Consistent marginals for a spin-½ chain with ZIZ, XX and Z terms

Each site n ∈ ℤ has a spin ½, with Pauli matrices Xₙ, Yₙ, Zₙ, and

H = Σₙ [−ZₙZₙ₊₂ − 0.25 (XₙXₙ₊₁ + Zₙ)].

Bound the ground-state energy per site, e, by requiring a cluster's density matrix to look translation invariant.

Gaps and percentages come from the printed, rounded numbers, unless stated otherwise.

On sites 1…4, sharing each term equally among its copies gives

K = −(1/2) (Z₁Z₃ + Z₂Z₄) − (1/12) (X₁X₂ + X₂X₃ + X₃X₄) − (1/16) (Z₁ + Z₂ + Z₃ + Z₄),

whose translates add up to H. The sectors of K begin at −1.259613 for even parity of the number of steps down from all spins up and −0.306 for odd. So e ≥ −1.25962 (bounds are verified and rounded outwards). Averaged over translations, the true state has the same reduced density matrix (marginal) on sites 1, 2, 3 and on 2, 3, 4, and minimizing ⟨K⟩ under that condition raises the bound to −1.25743. To see what matters, each row below requires one more operator to have the same mean on all its copies in the cluster. Each was picked for its gain and simplicity, from up to 13 tried at that step.

operator | copies' means in the previous optimal density matrix | e ≥ | part of the full gain so far
Zₙ | 0.995, 0.992, 0.992, 0.995 | −1.25813 | 68%
XₙXₙ₊₁ | 0.080, 0.046, 0.080 | −1.25743 | 100%

The multipliers of these conditions add terms that cancel between translates. Rounded, they give the certificate

K′ = −0.5 Z₁Z₃ − 0.5 Z₂Z₄ − 0.0625 X₁X₂ − 0.125 X₂X₃ − 0.0625 X₃X₄ + (11/24) Z₁ − (7/12) Z₂ − (7/12) Z₃ + (11/24) Z₄.

The sectors of K′ begin at −1.257423 for even parity and −1.203 for odd. So e ≥ −1.25743.

On sites 1…5, equal shares give −1.258763, and equal marginals on 1…4 and on 2…5 give −1.257000.

operator | copies' means in the previous optimal density matrix | e ≥ | part of the full gain so far | lost if only this row is dropped (from unrounded values)
ZₙZₙ₊₁ | 0.998, 0.994, 0.994, 0.998 | −1.257128 | 93% | 80%
XₙXₙ₊₂ | 0.008, 0.043, 0.008 | −1.257068 | 96% | 0.3%
ZₙXₙ₊₁Xₙ₊₂ | 0.058, 0.057, 0.054 | −1.257064 | 96% | 3%
XₙXₙ₊₁Zₙ₊₂ | 0.055, 0.055, 0.057 | −1.257015 | 99% | 3%

Rounded, the multipliers of these conditions give

K″ = −0.34 Z₁Z₃ − 0.32 Z₂Z₄ − 0.34 Z₃Z₅ − 0.06 X₁X₂ − 0.065 X₂X₃ − 0.065 X₃X₄ − 0.06 X₄X₅ − 0.04 Z₁ − 0.06 Z₂ − 0.05 Z₃ − 0.06 Z₄ − 0.04 Z₅ + 0.36 Z₁Z₂ − 0.36 Z₂Z₃ − 0.36 Z₃Z₄ + 0.36 Z₄Z₅ + 0.04 Z₁X₂X₃ − 0.04 Z₂X₃X₄ − 0.04 X₂X₃Z₄ + 0.04 X₃X₄Z₅.

The multiplier of XₙXₙ₊₂ rounds to zero. The sectors of K″ begin at −1.25705603 for even parity and −1.231 for odd. So e ≥ −1.257057. The last row's −1.257015 uses the multipliers before rounding, and the full −1.257000 uses all the conditions, in separate certificates.

Matrix-product states of bond dimension χ give e ≤ −1.256974 (χ = 2) and −1.256978 (χ = 4 to 32). The best product state found has −1.250000, so the correlation energy is about 0.006978. The table's three lower bounds impose no condition, equal means for the terms of H, and equal marginals. The gap from the third to −1.256978 is given relative to the correlation energy.

cluster | states | no condition | terms of H | marginals | gap | time
1, 2, 3 | 8 | −1.2639 | −1.2638 | −1.2638 | 98% | 0.4 s
1…4 | 16 | −1.25962 | −1.25743 | −1.25743 | 6.5% | 0.03 s
1…5 | 32 | −1.258763 | −1.257038 | −1.257000 | 0.32% | 0.03 s
1…6 | 64 | −1.2585 | −1.256987 | −1.256982 | 0.057% | 0.08 s

Hence −1.256982 ≤ e ≤ −1.256978. The lower bound comes from the marginals on sites 1…6, by a separate certificate that is not printed.

uncertified mean | optimum on 4 spins | on 6 | trial state
ZₙZₙ₊₂ | 0.993 | 0.994 | 0.994
XₙXₙ₊₁ | 0.063 | 0.056 | 0.056
Zₙ | 0.994 | 0.997 | 0.997

The optimum has entropy under 0.01 bits on sites 1…4 but 0.03 on 1, 2, 3, a drop that no translation-invariant state can have. On 1…6 the drop is 0.017 bits.

With coefficient g on O = Zₙ, equal marginals within sites 1…6 and freshly optimized trial states with χ ≤ 16 give:

g | e ≥ | e ≤ | product state | gap | ⟨O⟩ at the optimum | in the trial state
−0.125 | −1.132403 | −1.132397 | −1.125000 | 0.081% | 0.996 | 0.996
−0.25 | −1.256982 | −1.256978 | −1.250000 | 0.057% | 0.997 | 0.997
−0.375 | −1.381608 | −1.381606 | −1.375000 | 0.030% | 0.997 | 0.997
−0.5 | −1.506273 | −1.506271 | −1.500000 | 0.032% | 0.997 | 0.997
−0.75 | −1.755697 | −1.755696 | −1.750000 | 0.018% | 0.998 | 0.998